Proving the ground-state spin of a seven-site piece of the triangular lattice as a hopping varies

The sites, with one orbital each, lie on a triangular grid:

 1   2   3   4   5
   6           7

The eight nearest-neighbour bonds are 1–2–3–4–5, 1–6, 2–6, 4–7 and 5–7. The Hamiltonian is H = −t Σ hᵢⱼ + U Σ nᵢ↑nᵢ↓, where hᵢⱼ = Σσ (c†ᵢσ cⱼσ + h.c.) hops along a bond. Here t = 1 and U = 6, so energies are in units of t.

Let H(λ) be this Hamiltonian with the hopping on 1–2, 2–6, 4–5 and 4–7 multiplied by λ. E(S) is the finite model's lowest energy with seven electrons and total spin S. Which spin is lowest at each point of 1 ≤ λ ≤ 2?

Lower bounds are rounded down, intervals where the spin is proved are rounded inwards, and those that contain a crossing outwards. Percentages come from the printed intervals.

Values on a grid prove nothing in between, but each E is a minimum of functions linear in λ, and so is concave. It therefore lies above the chord through any two lower bounds, between their points, and below the straight line ⟨H(λ)⟩ of any one trial state, whose slope is that state's hopping energy on the scaled bonds per unit λ. The lower bounds below come from verified Cholesky factorizations (the numbers of multiplets are 784 for S = 1/2 and 392 for S = 3/2; 1.0 s in all), and the lines from the lowest state at each point, rounded upwards.

λ | E(1/2) ≥ | line above E(1/2) | E(3/2) ≥ | line above E(3/2) | other spins ≥
1 | −2.7735 | −1.5146 − 1.2588λ | −2.4184 | 0.648 − 3.0663λ | −1.3479
1.28 | −3.3738 | 0.0628 − 2.6847λ | −3.3705 | 1.3636 − 3.6984λ | −1.7626
1.3 | −3.4277 | 0.0978 − 2.7118λ | −3.4449 | 1.4117 − 3.7357λ | −1.7969
1.5 | −4.1365 | 2.0034 − 4.0931λ | −4.2259 | 1.8653 − 4.0607λ | −2.1658
2 | −6.3307 | 2.9306 − 4.6306λ | −6.4043 | 2.7986 − 4.6014λ | −3.2306

The lines above E(3/2) from λ = 1.5 and 2 meet at λ ≈ 1.7261, at a height of −5.1439. The nearest rival chord, under E(1/2), is at −5.1287 there and clears both ends too, so S = 3/2 on that whole interval. Between λ = 1.28 and 1.3, the chord under E(3/2) minus the line 0.0628 − 2.6847λ above E(1/2) goes from 0.003116 to −0.01759, which gives S = 1/2 from 1.28 up to 1.2830. Between λ = 1.5 and 1.3, the chord under E(1/2) minus the line 1.8653 − 4.0607λ above E(3/2) goes from 0.08925 to −0.01409, which gives S = 3/2 from 1.5 down to 1.328. The points were chosen one at a time, each near the middle of a long stretch that was still open. Using every interval's chords and the lines from its two ends, they decide this much:

point added | proved | share of the range left open
1 and 2 | S = 1/2 on (1, 1.13); S = 3/2 on (1.93, 2) | 80%
1.5 | S = 1/2 on (1, 1.15); S = 3/2 on (1.44, 2) | 29%
1.3 | S = 1/2 on (1, 1.275); S = 3/2 on (1.29, 2) | 1.5%
1.28 | S = 1/2 on (1, 1.283); S = 3/2 on (1.2835, 2) | 0.050%

The doublet and the quartet cross somewhere in 1.2830 ≤ λ ≤ 1.2835. At λ = 1.28 their lines' slopes are −2.6847 and −3.6984, so raising λ favours the quartet.